Choosing N-representability conditions beyond P, Q and G: 8 electrons in 7 orbitals of peroxynitrous acid with its O1–O2–N angle at 80°

Peroxynitrous acid (HNO₃, SMILES OON=O, with its heavy atoms numbered from the left), with its O1–O2–N angle set to 80°. Bond lengths in Å: O1–O2 1.56; O2–N 1.21; N–O4 1.18. We keep 8 electrons in 7 atom-centred combinations of RHF/cc-pVDZ orbitals, and freeze the other 24. They are 1 = sp(O2→N), 2 = sp(N→O2), 3 = p(O1→O2), 4 = p(O2→O1), 5 = pz(O2), 6 = pz(N), 7 = pz(O4).

H = Σ h_pq E_pq + ½ Σ (pq|rs)(E_pq E_rs − δ_qr E_ps), where E_pq = a_p†a_q + b_p†b_q, and a and b annihilate up and down electrons. Our bounds are for this finite model, defined by these rounded integrals, with h_pq = h_qp, (pq|rs) = (qp|rs) = (rs|pq) and all others zero. Repulsion integrals under 3 were replaced by their mean field. All energies are in millihartree.
h11 = −4995, h22 = −4133, h33 = −3163, h44 = −4494, h55 = −4386, h66 = −3558, h77 = −2738, h12 = −790, h13 = −110, h14 = −194, h23 = −69, h24 = −120, h34 = −267, h56 = −155, h57 = −2, h67 = −127
(11|11) = 1082, (11|22) = 627, (11|33) = 376, (11|44) = 821, (11|55) = 818, (11|66) = 463, (11|77) = 271, (22|22) = 977, (22|33) = 341, (22|44) = 475, (22|55) = 479, (22|66) = 749, (22|77) = 380, (33|33) = 857, (33|44) = 422, (33|55) = 358, (33|66) = 299, (33|77) = 275, (44|44) = 881, (44|55) = 758, (44|66) = 377, (44|77) = 242, (55|55) = 827, (55|66) = 386, (55|77) = 236, (66|66) = 772, (66|77) = 400, (77|77) = 809
(12|12) = 22, (14|14) = 79, (15|15) = 83, (16|16) = 3, (23|23) = 3, (24|24) = 4, (25|25) = 5, (26|26) = 74, (34|34) = 11, (45|45) = 48, (56|56) = 5, (67|67) = 7
(11|12) = 39, (11|13) = 5, (11|14) = 10, (11|23) = −5, (11|24) = 11, (11|34) = −5, (11|56) = 6, (11|57) = 6, (11|67) = −11, (22|12) = 46, (22|13) = 5, (22|14) = 18, (22|23) = −12, (22|34) = 4, (22|56) = 7, (22|67) = −20, (33|12) = 12, (33|13) = 7, (33|14) = 37, (33|24) = 13, (33|34) = 5, (33|56) = 3, (44|12) = 6, (44|13) = 11, (44|14) = 24, (44|24) = 14, (44|34) = 5, (44|56) = −5, (44|57) = 6, (44|67) = −6, (55|12) = 9, (55|13) = 7, (55|24) = 11, (55|34) = −4, (55|56) = −4, (55|57) = 6, (55|67) = −7, (66|12) = 11, (66|13) = 4, (66|14) = 12, (66|23) = −7, (66|24) = −5, (66|56) = −6, (66|67) = −11, (77|12) = −10, (77|14) = 16, (77|23) = 9, (77|24) = −3, (77|56) = −7, (77|57) = 8, (77|67) = −9
(12|14) = 5, (12|34) = 3, (12|56) = 7, (14|23) = 4, (14|34) = 10, (15|16) = 7, (15|25) = 6, (15|26) = 20, (15|45) = 14, (16|25) = 3, (16|26) = 5, (25|26) = 11, (26|27) = −7, (26|36) = −3, (26|45) = 4, (26|46) = 3

How cheaply can we bound the energy E of the lowest singlet to within 1? The variational 2-RDM (two-electron reduced density matrix) lower bound, or bootstrap, is a semidefinite program. Its unknowns are the one- and two-body moments (expectation values), and it minimizes ⟨H⟩ under conditions that the true state meets. The moments that it finds, the minimizer, need not be those of any state. They can be taken real, and averaged over spin rotations and the changes of orbitals' signs that leave H unchanged. We start with the sum rules ⟨N⟩ = 8, ⟨E_pq N⟩ = 8⟨E_pq⟩ and ⟨S²⟩ = 0, and with ⟨O†O⟩ ≥ 0 for every O that removes two electrons (the P condition), adds two (Q) or moves one (G). At each step we try further conditions, going on to larger ones, up to a limit, if none gains much. We shortlist them by their results, and from that list keep the cheapest that meets the target, or else the cheapest that gains at least half as much as the best.

For orbital 1, say, α1 = a1†a1, β1 = b1†b1, α1′ = 1 − α1, n1 = E11, S1 is its spin, and s1 projects on single occupation. A configuration lists the number of electrons in each orbital. The upper bound comes from a trial state, here the lowest singlet eigenvector, at −20583.33. Its main configurations, with their weights rounded down, are 1111211 20.1%, 2011211 10.4%, 1111202 8.5%, 0211211 5.5%, 1102211 4.6%, 1120211 4.3%. Numbers are computed in floating point unless they are called proved. Proved bounds are rounded outwards. Unproved energies and gains can be off by 1 in their last digit, as we round them so that they add up. Working uses the printed numbers, an expectation value given without working uses the unrounded moments, and a 0 may be a small number rounded.

Step 1. P, Q and G give −20593.00, which leaves a gap of 9.67. We show a few of the moments, rounded, in units of 10⁻⁴. We mostly pick ones that differ a lot from the trial state's, or that a test below depends on.
moment | meaning | trial state | minimizer
S2·S6 | spin correlation of sp(N→O2) and pz(N) | 101 | 206
S3·S5 | spin correlation of p(O1→O2) and pz(O2) | −61 | −176
S4·S7 | spin correlation of p(O2→O1) and pz(O4) | −35 | −138
S5·S6 | spin correlation of pz(O2) and pz(N) | −762 | −852
E65 | an electron from pz(O2) to pz(N) | 4538 | 4625
E15² | a pair from pz(O2) to sp(O2→N) | −109 | −219
E75E67 | electrons from pz(O2) to pz(O4) and from pz(O4) to pz(N) | −6717 | −6915
Against the trial state, the minimizer changes the terms of H that move no electrons by −16.5. Among the others, it saves most on moving an electron from pz(O2) to pz(N) (−3.1).

To find the numbered tests, we scan thousands of simple inequalities at the minimizer, and pick a few that it breaks, favouring short ones with a large estimated gain. For contrast, we sometimes add one that it meets.

(1) X = α1 + α2 + β6 + β7 − β5′ − 1 takes integer values, so X(X − 1) ≥ 0.
⟨½X(X − 1)⟩ = ⟨1 − α1 − α2 + 2 β5′ − β6 − β7 + α1α2 − α1β5′ + α1β6 + α1β7 − α2β5′ + α2β6 + α2β7 − β5′β6 − β5′β7 + β6β7⟩ = 10000 − 5795 − 4208 + 2(1127) − 4643 − 6405 + 10 − 770 + 2873 + 3639 − 367 + 1765 + 2768 − 1106 − 1084 + 1058 = −11, which is impossible. The trial state gives 11.7. Mixing in 11/22.7 ≈ 48% of the trial state would repair it, so alone it can close at most that much of the gap.

Erdahl's T2 condition is ⟨O†O + OO†⟩ ≥ 0 for any sum O of products of a creator followed by two annihilators. The three-body terms cancel.
(2) This tests the amplitude for moving an electron from pz(O2) to pz(N) with the T2 operators u = b5†a6a7, v = b5†a5a7 and w = b3†a3a7, writing (u,v) for ⟨u†v + vu†⟩.
(u,u) = ⟨β5′α6α7 + β5α6′α7′⟩ = ⟨1 − β5′ − α6 − α7 + β5′α6 + β5′α7 + α6α7⟩ = 10000 − 1127 − 4643 − 6405 + 538 + 592 + 1058 = 13
(v,v) = ⟨α5β5′α7 + α5′β5α7′⟩ = ⟨α5′ − α5′β5′ − α5′α7 + β5′α7⟩ = 1127 − 53 − 1084 + 592 = 582
(w,w) = ⟨α3β3′α7 + α3′β3α7′⟩ = ⟨β3 − α3β3 + α3α7 − β3α7⟩ = 4772 − 1346 + 2992 − 2927 = 3491
(u,v) = ⟨−a6†a5 + a6†a5β5′ + a6†a5α7⟩ = −2313 + 115 + 2332 = 134
(u,w) = ⟨−a6†b3†b5a3⟩ = 116
(v,w) = ⟨−a3†b5†b3a5⟩ = −118
For O = 19u − 4v − w, (O,O) = 361(13) + 16(582) + 3491 − 152(134) − 38(116) + 8(−118) = −8224, which is impossible. The trial state gives 3665.

T1 is like T2, but for products of three annihilators. T2′ extends T2 by letting each of its two squares add its own single annihilators, on any of the same orbitals, to O. Braces limit O to some orbitals. Three sets in braces give the orbitals for each of O's three factors. Doublet or quartet limits O to that spin.
A condition's cost is its number of Lagrange multipliers: one for an equation or inequality, and r(r + 1)/2 for each spin block with r rows, which makes 3724 for P, Q and G. Its least eigenvalue is that of its matrix at the current minimizer, in the moments' units, with a row for each distinct product of operators. Its gain is the rise in the bound when we add it and solve again.
To search for good orbitals for a type of condition, we estimate the gains of many choices, solve with up to three of the most promising, and list the best. Other candidates may just take the orbitals of a numbered test. In all we solve with 15 conditions, and list 7.
condition | cost | least eigenvalue | gain
(1) alone | 1 | – | 0.14
(2) with any coefficients | 6 | −24 | 0.34
T1 on {2,5,6,7} | 220 | −44 | 1.35
quartet T2 on {1,2,3,4,5,6,7}†{5,7}{6,7} | 231 | −40 | 1.02
T2 on {1,2,3,4,5}†{7}{5,6} | 265 | −42 | 1.04
T2′ on {5,6,7} | 606 | −89 | 1.12
quartet T1 | 630 | −27 | 1.25
We keep T1 on {2,5,6,7}, and the gap falls to 8.32.

Step 2.
moment | meaning | trial state | minimizer
S1·S2 | spin correlation of sp(O2→N) and sp(N→O2) | −4076 | −4123
S2·S6 | spin correlation of sp(N→O2) and pz(N) | 101 | 189
S3·S5 | spin correlation of p(O1→O2) and pz(O2) | −61 | −193
S4·S5 | spin correlation of p(O2→O1) and pz(O2) | 58 | 157
E65 | an electron from pz(O2) to pz(N) | 4538 | 4593

(3) This tests the spins and occupations of sp(O2→N), sp(N→O2) and p(O2→O1) with the T2 operators u = b2†a1a2, v = b4†a1a4 and w = b6†a1a6.
(u,u) = ⟨α1α2β2′ + α1′α2′β2⟩ = ⟨β2 + α1α2 − α1β2 − α2β2⟩ = 4209 + 7 − 2756 − 1456 = 4
(v,v) = ⟨α1α4β4′ + α1′α4′β4⟩ = ⟨β4 + α1α4 − α1β4 − α4β4⟩ = 5289 + 3063 − 2931 − 1890 = 3531
(w,w) = ⟨α1α6β6′ + α1′α6′β6⟩ = ⟨β6 + α1α6 − α1β6 − α6β6⟩ = 4646 + 2742 − 2869 − 1499 = 3020
(u,v) = ⟨−a2†b4†b2a4⟩ = −137
(u,w) = ⟨−a2†b6†b2a6⟩ = 126
(v,w) = ⟨−a4†b6†b4a6⟩ = −34
For O = 20u + v − w, (O,O) = 400(4) + 3531 + 3020 + 40(−137) − 40(126) − 2(−34) = −2301, which is impossible. The trial state gives 4423.

We can ask that a few orbitals have a positive reduced density matrix, with only the electron numbers and spins that the other orbitals can complete. Its higher moments are new unknowns, shared with any other condition on those orbitals. A density matrix has a row for each allowed state. Higher moments are chosen to make the least eigenvalue as large as possible, even where kept conditions share them.
We solve with 14 conditions, and list 7.
condition | cost | least eigenvalue | gain
quartet T2 on {4,6}†{3,5,6,7}{4,5,6,7} | 210 | −22 | 0.27
T2 on {2,4,6}†{1}{2,4,6} | 216 | −7.0 | 0.19
T2′ on {1,2,4} | 606 | −8.4 | 0.33
quartet T1 | 630 | −27 | 0.91
doublet T2 on {1,2,3,4}†{5,6,7}{5,6,7} | 666 | −73 | 1.65
density matrix of {1,2,4,6} | 902 | −0.50 | 1.78
T2 on {1,2,3,4,6}†{6,7}{5,6,7} | 940 | −70 | 1.50
We keep quartet T1, and the gap falls to 7.41.

Step 3.
moment | meaning | trial state | minimizer
S1·S2 | spin correlation of sp(O2→N) and sp(N→O2) | −4076 | −4106
S3·S5 | spin correlation of p(O1→O2) and pz(O2) | −61 | −159
S4·S7 | spin correlation of p(O2→O1) and pz(O4) | −35 | −150
E65 | an electron from pz(O2) to pz(N) | 4538 | 4588
E21n2 | an electron from sp(O2→N) to sp(N→O2), times electrons in sp(N→O2) | 3982 | 3952

(4) This tests the amplitude for moving an electron from sp(O2→N) to sp(N→O2) with the T2 operators u = b1†a1a2, v = b2†a1a2, w = b3†a2a3 and x = b6†a2a6.
(u,u) = ⟨α1β1′α2 + α1′β1α2′⟩ = ⟨β1 − α1β1 + α1α2 − β1α2⟩ = 8
(v,v) = ⟨α1α2β2′ + α1′α2′β2⟩ = ⟨β2 + α1α2 − α1β2 − α2β2⟩ = 6
(w,w) = ⟨α2α3β3′ + α2′α3′β3⟩ = ⟨β3 + α2α3 − α2β3 − α3β3⟩ = 3572
(x,x) = ⟨α2α6β6′ + α2′α6′β6⟩ = ⟨β6 + α2α6 − α2β6 − α6β6⟩ = 3286
(u,v) = ⟨b2†b1 − b2†b1α1 − b2†b1α2⟩ = 7
(u,w) = ⟨a1†b3†b1a3⟩ = 155
(u,x) = ⟨a1†b6†b1a6⟩ = 132
(v,w) = ⟨a3†b2†b3a1⟩ = −27
(v,x) = ⟨a6†b2†b6a1⟩ = −20
(w,x) = ⟨−a3†b6†b3a6⟩ = −3
For O = 20u − 12v − w − x, (O,O) = 400(8) + 144(6) + 3572 + 3286 − 480(7) − 40(155) − 40(132) + 24(−27) + 24(−20) + 2(−3) = −5052, which is impossible. The trial state gives 4754.

(5) The spin of sp(O2→N) can couple to sp(N→O2) only while that holds one electron, and S1·S2 is −¾ in a singlet and ¼ in a triplet. So S1·S2 ≥ −¾ s2.
⟨¾ s2 + S1·S2⟩ = ¾(5485) + (−4106) = 7.75, so it holds. The trial state gives 15.4.

We solve with 15 conditions, and list 7.
condition | cost | least eigenvalue | gain
quartet T1 on {1,2,3,4,5,6} | 210 | 0.08 | 0.00
T2 on {1,2,3,4}†{1,4}{1,2,4} | 606 | −19 | 0.71
T2′ on {1,2,4} | 606 | −11 | 0.43
quartet T2 on {4,5,6,7}†{3,5,6,7}{4,5,6,7} | 820 | −43 | 1.11
T1 on {1,2,5,6,7} | 875 | −42 | 1.19
density matrix of {1,2,4,6} | 902 | −0.54 | 1.63
density matrix of {1,2,3,6} | 902 | −0.56 | 1.68
We keep quartet T2 on {4,5,6,7}†{3,5,6,7}{4,5,6,7}, and the gap falls to 6.30.

Step 4.
moment | meaning | trial state | minimizer
S1·S4 | spin correlation of sp(O2→N) and p(O2→O1) | 124 | 226
S1·S6 | spin correlation of sp(O2→N) and pz(N) | −105 | −200
S2·S6 | spin correlation of sp(N→O2) and pz(N) | 101 | 201
E15² | a pair from pz(O2) to sp(O2→N) | −109 | −242
E45² | a pair from pz(O2) to p(O2→O1) | −117 | −239
Against the trial state, the minimizer changes the terms of H that move no electrons by −12.6. Among the others, it saves most on moving a pair from pz(O2) to sp(O2→N) (−1.1), then a pair from pz(O2) to p(O2→O1) (−0.6), then a pair from sp(O2→N) to p(O2→O1) (−0.4).

We solve with 24 conditions, and list 11.
condition | cost | least eigenvalue | gain
quartet T2 on {1,2,4}†{1,2,3}{2,3,4} | 171 | −15 | 0.50
T2 on {1,2,3,4}†{1,4}{1,2,4} | 606 | −23 | 0.69
T2′ on {1,2,4} | 606 | −12 | 0.30
T2 on {2,3,4}†{2,4}{1,2,3} | 681 | −27 | 0.70
T1 on {1,2,3,4,5} | 875 | −28 | 0.89
density matrix of {1,2,3,6} | 902 | −0.54 | 1.39
doublet T2 on {2,3,4}†{1,2,3}{1,3,4} | 903 | −28 | 0.69
quartet T2 on {1,2,4,6}†{1,3,4,6,7}{2,3,4,6,7} | 1830 | −17 | 0.93
T1 on {1,2,3,4,5,6} | 2695 | −29 | 1.53
T2′ on {1,2,3,4} | 2928 | −48 | 1.39
quartet T2 on {1,2,3,4,5,6,7}†{1,3,4,6,7}{2,3,4,6,7} | 5565 | −36 | 1.92
We keep the density matrix of {1,2,3,6}, and the gap falls to 4.91.

Step 5.
moment | meaning | trial state | minimizer
S2·S5 | spin correlation of sp(N→O2) and pz(O2) | −37 | −89
S3·S5 | spin correlation of p(O1→O2) and pz(O2) | −61 | −123
S4·S5 | spin correlation of p(O2→O1) and pz(O2) | 58 | 116
E65 | an electron from pz(O2) to pz(N) | 4538 | 4579
E15² | a pair from pz(O2) to sp(O2→N) | −109 | −174

We solve with 8 conditions, and list 6.
condition | cost | least eigenvalue | gain
density matrices of {1,2,3,4} and {2,5,6,7} | 1804 | −0.97 | 2.08
doublet T2 on {3,4,5,6,7}†{3,6,7}{3,4,5,6,7} | 5565 | −26 | 0.48
T2 on {3,4,5,7}†{3,4,5,6,7}{3,4,5,6,7} | 5870 | −17 | 0.41
all of T1 | 6958 | −39 | 1.85
quartet T2 | 10878 | −37 | 2.00
T2 on {1,2,5,6,7}†{2,5,6,7}{1,2,3,5,7} | 14575 | −24 | 0.66
We keep the density matrices of {1,2,3,4} and {2,5,6,7}, and the gap falls to 2.83.

Step 6.
moment | meaning | trial state | minimizer
S3·S5 | spin correlation of p(O1→O2) and pz(O2) | −61 | −109
S4·S5 | spin correlation of p(O2→O1) and pz(O2) | 58 | 105
S4·S7 | spin correlation of p(O2→O1) and pz(O4) | −35 | −71
E65 | an electron from pz(O2) to pz(N) | 4538 | 4569
E45² | a pair from pz(O2) to p(O2→O1) | −117 | −186

We solve with 12 conditions, and list 9.
condition | cost | least eigenvalue | gain
density matrices of {1,2,5}, {1,2,7}, {1,3,5} and {1,3,7} | 420 | 0.09 | 0.02
density matrix of {3,5,6,7} | 902 | −0.28 | 0.35
T1 on {1,2,3,4,5,6} | 2695 | −7.4 | 0.14
quartet T2 on {1,3,4,5,6}†{1,3,4,5,6,7}{2,3,4,5,6,7} | 5565 | −18 | 0.39
all of T1 | 6958 | −23 | 0.60
T2′ on {1,3,5,6,7} | 10455 | −17 | 0.46
quartet T2 | 10878 | −23 | 0.70
T2 on {1,3,4,5,6,7}†{4,5,6,7}{3,4,5,6,7} | 12270 | −30 | 0.32
all of T2′ | 74781 | −81 | 2.47
We keep all of T2′, and the gap falls to 0.36.

These six additions cost 79157, and meet the target. Leaving out each addition in turn would lose 0.00, 0.00, 0.00, 0.00, 0.00 and 2.47. So the density matrices of {1,2,3,4} and {2,5,6,7}, the costliest that the target can spare, could now be dropped, which would save 1804 and leave a gap of 0.36. For comparison, P, Q and G would leave 3.72 with all of T1 at a cost of 6958.

For the conditions that we kept, the Lagrange multipliers write H as a constant plus terms with nonnegative expectation values (a sum-of-squares certificate, too long to print). Rounding them and the trial state, checking in exact arithmetic and rounding the result outwards proves −20583.69 ≤ E ≤ −20583.32.
Evaluating the certificate in the trial state shows where the remaining gap is, rounded so as to add up: 0.15 in G, 0.01 in the density matrices of {1,2,3,4} and {2,5,6,7} and 0.20 in all of T2′. The other conditions have under 0.01 each.